Is there a complete gap above band 2 of a rectangular lattice with plane group p2mg?

An atom in the infinite continuum has H = −∇² + V with

V = −cos y − sin x sin 2y.

The coordinates are the phases bᵢ·r of the cell's reciprocal basis, so ∇² = ∂x² + 0.5∂y², with energies in units of ħ²b₁²/2m. Reciprocal vectors G = (h, j) have integer entries, and |G|² = h² + 0.5j². Bound Δ = min E₃(k) − max E₂(k), over the whole Brillouin zone of the primitive cell.

Bounds are rounded outwards (lower ones down, upper ones up), and squared distances are rounded up. Percentages and bounds on Δ come from the printed numbers, unless marked “before rounding” or “by slope”.

Term by term V ≥ −(1×1 + 1×1) = −2, and subdividing the cell proves V ≥ v = −1.77. Treated as separate oscillators (uncertified), the wells give Δ ≈ 1.2.

well at (in units of π) | per primitive cell | V | curvatures κ | quanta √(2κ) | lowest level
(1/2, 0.20) | 2 | −1.76 | 0.955, 2.31 | 1.38, 2.15 | 0.01
(1/2, 1.32) | 2 | −0.37 | 0.907, 1.54 | 1.35, 1.75 | 1.18

Symmetry and time reversal leave 1/4 of the zone, a quadrilateral with corners Γ = (0, 0), Y = (0, 1/2), X = (1/2, 0) and S = (1/2, 1/2), where |k|² ≤ 3/8. Plane waves up to a cutoff give upper bounds. On the rest H(k) ≥ d(G) = (|G| − |k|max)² − 1.77. If every d exceeds 0.6, subtracting Σ V|G⟩⟨G|V/(d − 0.6) over them (Schur) gives a lower matrix, whose levels below 0.6 are lower bounds at every k. Where a coarse search puts the edges, the two matrices give:

G² up to | waves | least d | E₂ at Γ | E₃ at (1/5, 1/2)
2 | 11 | (√3 − 0.612)² − 1.77 ≈ −0.5 | ≤ 0.074, no lower bound | ≤ 0.402, no lower bound
5.5 | 27 | (√6 − 0.612)² − 1.77 ≈ 1.6 | [−0.025, 0.027] | [0.322, 0.358]
11 | 51 | (√12 − 0.612)² − 1.77 ≈ 6.4 | [0.01552, 0.01588] | [0.34790, 0.34829]
22 | 101 | (√24 − 0.612)² − 1.77 ≈ 16.6 | [0.015694, 0.015695] | [0.348055, 0.348056]

With 101 waves, the symmetry points and corners show that Δ ≤ 0.44 − 0.015 = 0.425:

k | levels for V = 0 | lower bands, roughly | E₂ | E₃
Γ | 0, 1/2 (×2) | −0.63 | [0.015, 0.016] | [0.439, 0.440]
Y | 1/8 (×2), 9/8 (×6) | −0.62 | [0.003, 0.004] | [0.441, 0.442]
X | 1/4 (×2), 3/4 (×4) | −0.40 | [−0.400, −0.399] | [0.544, 0.545]
S | 3/8 (×4) | −0.40 | [−0.398, −0.397] | [0.499, 0.500]

In between, use that H(k) − |k|² is affine in k. Cut the domain into six cells and freeze the two lowest states of each centre. Their top Ritz value is at least E₂ and convex in k, so the corners prove E₂ ≤ 0.114:

corners | top Ritz value there
Γ, Y, (1/4, 1/4) | 0.088, 0.073, −0.062
Γ, (1/4, 0), (1/4, 1/4) | 0.114, −0.126, −0.114
(1/4, 0), X, (1/4, 1/4) | −0.137, −0.375, −0.125
(1/4, 1/4), Y, (1/4, 1/2) | −0.111, 0.101, −0.127
(1/4, 1/4), (1/4, 1/2), S | −0.126, −0.137, −0.372
(1/4, 1/4), X, S | −0.128, −0.353, −0.350

For E₃, cut the domain afresh, and in each cell add to the lower matrix a large multiple of the projector on the centre's two lowest states. That has rank two, so the least eigenvalue μ is still at most E₃. For any point c, μ − |k − c|² is concave in k, so its least value at the corners bounds the whole cell. With rounded entries this gives E₃ ≥ 0.298:

corners | μ there | c | squared distance to c | least difference
Γ, Y, (1/4, 1/4) | 0.412, 0.413, 0.298 | (1/4, 1/4) | 0.094, 0.094, 0 | 0.298
Γ, (1/4, 0), (1/4, 1/4) | 0.354, 0.380, 0.354 | (0.12, 0.12) | 0.022, 0.025, 0.026 | 0.328
(1/4, 0), X, (1/4, 1/4) | 0.388, 0.524, 0.355 | (1/4, 1/4) | 0.032, 0.094, 0 | 0.355
(1/4, 1/4), Y, (1/4, 1/2) | 0.347, 0.356, 0.335 | (0.17, 0.42) | 0.021, 0.033, 0.010 | 0.323
(1/4, 1/4), (1/4, 1/2), S | 0.356, 0.342, 0.477 | (0.25, 0.43) | 0.017, 0.003, 0.065 | 0.339
(1/4, 1/4), X, S | 0.354, 0.509, 0.462 | (1/4, 1/4) | 0, 0.094, 0.094 | 0.354

Conversely, E₂ ≥ 0.0156948 at Γ and E₃ ≤ 0.3478752 at about (0.208, 0.500), found by the bisection below, so Δ ≤ 0.3321804. The slack is the distance to that, as a share of its size. Now bisect the worst cell repeatedly, each half keeping its parent's bound if that is better. Here the corner values and distances aren't rounded. For comparison, the last column uses only that √(E + 1.77) has slope at most 1 in k, with at least as many cells.

cells | max E₂ ≤ | min E₃ ≥ | Δ ≥ | slack | time | Δ ≥, by slope
2 + 2 | 0.242 | 0.225 | −0.017 | 105% | 19 ms | −1.526
6 + 6 | 0.114 | 0.298 | 0.184 | 45% | 77 ms | −0.682
24 + 24 | 0.026 | 0.345 | 0.319 | 4.0% | 0.3 s | −0.149
100 + 100 | 0.0157005 | 0.3478749 | 0.3321744 | 0.0018% | 1.5 s | 0.144

So 0.3321744 ≤ Δ ≤ 0.3321804, and the gap is complete. Before rounding, the cutoff's uncertainty in the two levels behind the upper bound makes up 5.1% of this interval. Discarding the cells whose bounds rule them out puts the maximum within 0.094 of Γ and the minimum within 0.003 of (0.208, 0.5), up to symmetry, so the gap is indirect. The symmetry points and corners alone overestimate Δ by at least 0.439 − 0.016 − 0.3322 = 0.0908. The oscillator estimate is about 3.6 times the gap.

The same proof at other depths gives:

V scaled by | max E₂ | min E₃ | Δ
0.25 | [0.510, 0.512] | [0.382, 0.383] | [−0.130, −0.127]
0.5 | [0.401, 0.402] | [0.395, 0.397] | [−0.007, −0.004]
0.75 | [0.242, 0.244] | [0.391, 0.393] | [0.147, 0.151]
1 | [0.0156948, 0.0157005] | [0.3478749, 0.3478752] | [0.3321744, 0.3321804]

The gap opens between 0.5 and 0.75 times this depth.